Confining the equilibrium size of ¹Σg⁺ in two electrons on charges 1/2, 1 and 1/2 (line)

Two electrons move in the continuum around fixed point charges: X(1), X(2) and X(3) lie on a line in that order, with spacing R. In atomic units Ĥ = h₁ + h₂ + 1/r₁₂ + C/R, with h = −∇²/2 − (1/2)/r_X(1) − 1/r_X(2) − (1/2)/r_X(3). Here C/R is the centres' exact repulsion, so C is 2·(1/2)/1 + (1/4)/2 = 1.125. The point group is D∞h, of whose rotations about the z axis only multiples of 45° are used to sort the states. E(R) is the lowest level in ¹Σg⁺ (totally symmetric). Where is its minimum, with the shape held fixed?

Bounds are rounded outwards (lower ones down, upper ones up), and each chord's constant term comes from its rounded slope. Gaps and percentages come from the printed numbers, and the gaps are rounded up.

At each size, h is replaced by certified lower bounds on its levels, and 1/r₁₂ by the smaller (Q r₁₂ Q)⁻¹ on a set Q of orbital pairs. That is Bazley's lower bound on E, and it also gives a ρ below the next level. A normalized ψ of K correlated Gaussians gives the upper bound λ, with residual r = (Ĥ − λ)ψ. For a shift c that makes Ĥ + c positive, (Ĥ − E)(Ĥ − ρ)/(Ĥ + c) ≥ 0. This weighted form of Temple's inequality puts E within the gap μ(ρ + c)/(ρ − λ) of λ, for a certified μ ≥ ⟨r|(Ĥ + c)⁻¹|r⟩, rounded up far enough to cover the rounding of λ. An uncertified scan with a small basis locates the well and guides the choice of sizes. At R = 1.62, where ρ = −0.560 and c = 3.086:

K | λ | weighted gap
8 | −0.8724 | 0.00679·2.526/0.3124 ≤ 0.0550
16 | −0.8747 | 0.00136·2.526/0.3147 ≤ 0.0110
32 | −0.87526 | 0.000157·2.526/0.31526 ≤ 0.00126
64 | −0.8753191 | 1.16×10⁻⁵·2.526/0.3153191 ≤ 0.0000930
128 | −0.87532294 | 8.23×10⁻⁷·2.526/0.31532294 ≤ 0.00000660
256 | −0.87532320 | 1.30×10⁻⁷·2.526/0.31532320 ≤ 0.00000105

The well's lowest upper bound is U = −0.87532320, at R = 1.62. Other sizes, each with its own c, can do with fewer Gaussians where they lie well above that:

R | Bazley | ρ | K | λ | weighted gap | best lower bound L | seconds
0.4 | 0.2999 | 0.928 | 8 | 0.3350 | 0.00672·4.916/0.5930 ≤ 0.0558 | 0.2999 | 3.4
0.9 | −0.7585 | −0.284 | 16 | −0.73558 | 0.00109·3.166/0.45158 ≤ 0.00765 | −0.74323 | 4.1
1.35 | −0.8829 | −0.506 | 32 | −0.864644 | 0.000125·2.701/0.358644 ≤ 0.000942 | −0.865586 | 6.0
1.53 | −0.8915 | −0.545 | 64 | −0.8743365 | 1.18×10⁻⁵·2.58/0.3293365 ≤ 0.0000925 | −0.8744290 | 7.8
1.59 | −0.8914 | −0.555 | 128 | −0.87521579 | 9.75×10⁻⁷·2.558/0.32021579 ≤ 0.00000779 | −0.87522358 | 16
1.611 | −0.8915 | −0.558 | 256 | −0.87531236 | 1.32×10⁻⁷·2.544/0.31731236 ≤ 0.00000106 | −0.87531342 | 57
1.617 | −0.8915 | −0.560 | 256 | −0.87532156 | 1.34×10⁻⁷·2.545/0.31532156 ≤ 0.00000109 | −0.87532265 | 60
1.62 | −0.8913 | −0.560 | 256 | −0.87532320 | 1.30×10⁻⁷·2.526/0.31532320 ≤ 0.00000105 | −0.87532425 | 62
1.625 | −0.8913 | −0.560 | 256 | −0.875321621 | 1.11×10⁻⁷·2.528/0.315321621 ≤ 0.000000890 | −0.875322511 | 64
1.631 | −0.8913 | −0.562 | 256 | −0.875312673 | 1.19×10⁻⁷·2.529/0.313312673 ≤ 0.000000961 | −0.875313634 | 63
1.65 | −0.8911 | −0.564 | 128 | −0.87523491 | 9.94×10⁻⁷·2.515/0.31123491 ≤ 0.00000804 | −0.87524295 | 21
1.71 | −0.8904 | −0.569 | 128 | −0.87453952 | 9.00×10⁻⁷·2.494/0.30553952 ≤ 0.00000735 | −0.87454687 | 18
1.9 | −0.8836 | −0.586 | 64 | −0.868849 | 1.31×10⁻⁵·2.442/0.282849 ≤ 0.000114 | −0.868963 | 8.9
2.6 | −0.8419 | −0.619 | 32 | −0.82881 | 0.000174·2.329/0.20981 ≤ 0.00194 | −0.83075 | 5.9
5 | −0.7214 | −0.624 | 8 | −0.708 | 0.00720·2.291/0.084 ≤ 0.197 | −0.7214 | 5.6
11 | −0.6387 | −0.618 | 8 | −0.6349 | 0.00332·2.42/0.0169 ≤ 0.4755 | −0.6387 | 5.6

Scaling lengths by R turns R²Ĥ into a kinetic energy plus R times a fixed potential, so R²E is concave and lies above its chords. Between sizes a and b, R²(E − U) is therefore at least its own chord less |U|(R − a)(b − R). Give each size with L > U the reach w = R√((L − U)/|U|), rounded down. By Cauchy–Schwarz, E stays above U between two sizes whose reaches add up to more than the step between them:

R | L − U | w | w + next w, against the step
0.4 | 1.17522320 | 0.463 | 0.812 > 0.5
0.9 | 0.13209320 | 0.349 | 0.491 > 0.45
1.35 | 0.00973720 | 0.142 | 0.1909 > 0.18
1.53 | 0.00089420 | 0.0489 | 0.0658 > 0.06
1.59 | 0.00009962 | 0.0169 | 0.02228 > 0.021
1.611 | 0.00000978 | 0.00538 | 0.00666 > 0.006
1.617 | 0.00000055 | 0.00128 | —
1.62 | −0.00000105 | no reach | —
1.625 | 0.000000689 | 0.00144 | 0.00683 > 0.006
1.631 | 0.000009566 | 0.00539 | 0.02109 > 0.019
1.65 | 0.00008025 | 0.0157 | 0.0666 > 0.06
1.71 | 0.00077633 | 0.0509 | 0.2119 > 0.19
1.9 | 0.00636020 | 0.161 | 0.747 > 0.7
2.6 | 0.04457320 | 0.586 | 2.676 > 2.4
5 | 0.15392320 | 2.09 | 7.8 > 6
11 | 0.23662320 | 5.71 | —

For small R, uniting the centres and dropping the electrons' repulsion (1s², charge 2) gives E ≥ −4 + 1.125/R, which is at least −0.25 up to R = 0.3. Its reach there is 0.253, and 0.716 > 0.1 joins it to R = 0.4. Over R ≤ 11, then, E is lowest between R = 1.617 and 1.625 (±0.25%), which proves a local minimum. The chords there, rounded down to R²E ≥ 2.29520598 − 2.83481910R and 2.30280327 − 2.83950879R, keep E above −0.8753245 and −0.8753256, so that minimum is in [−0.8753256, −0.87532320]. Reaching R = 11 from there costs at least 0.23662320. The minimum is between 0.25032320 and 0.2503256 below separated centres with one 1s electron on a charge 1 and one 1s electron on a charge 1/2 (−1/2 − 1/8 = −0.625), a depth known to ±0.00048%. Other ways of breaking up, or of changing shape, may lie lower. Bazley's bounds alone first exceed U at R = 0.9 and 2.6, going outwards.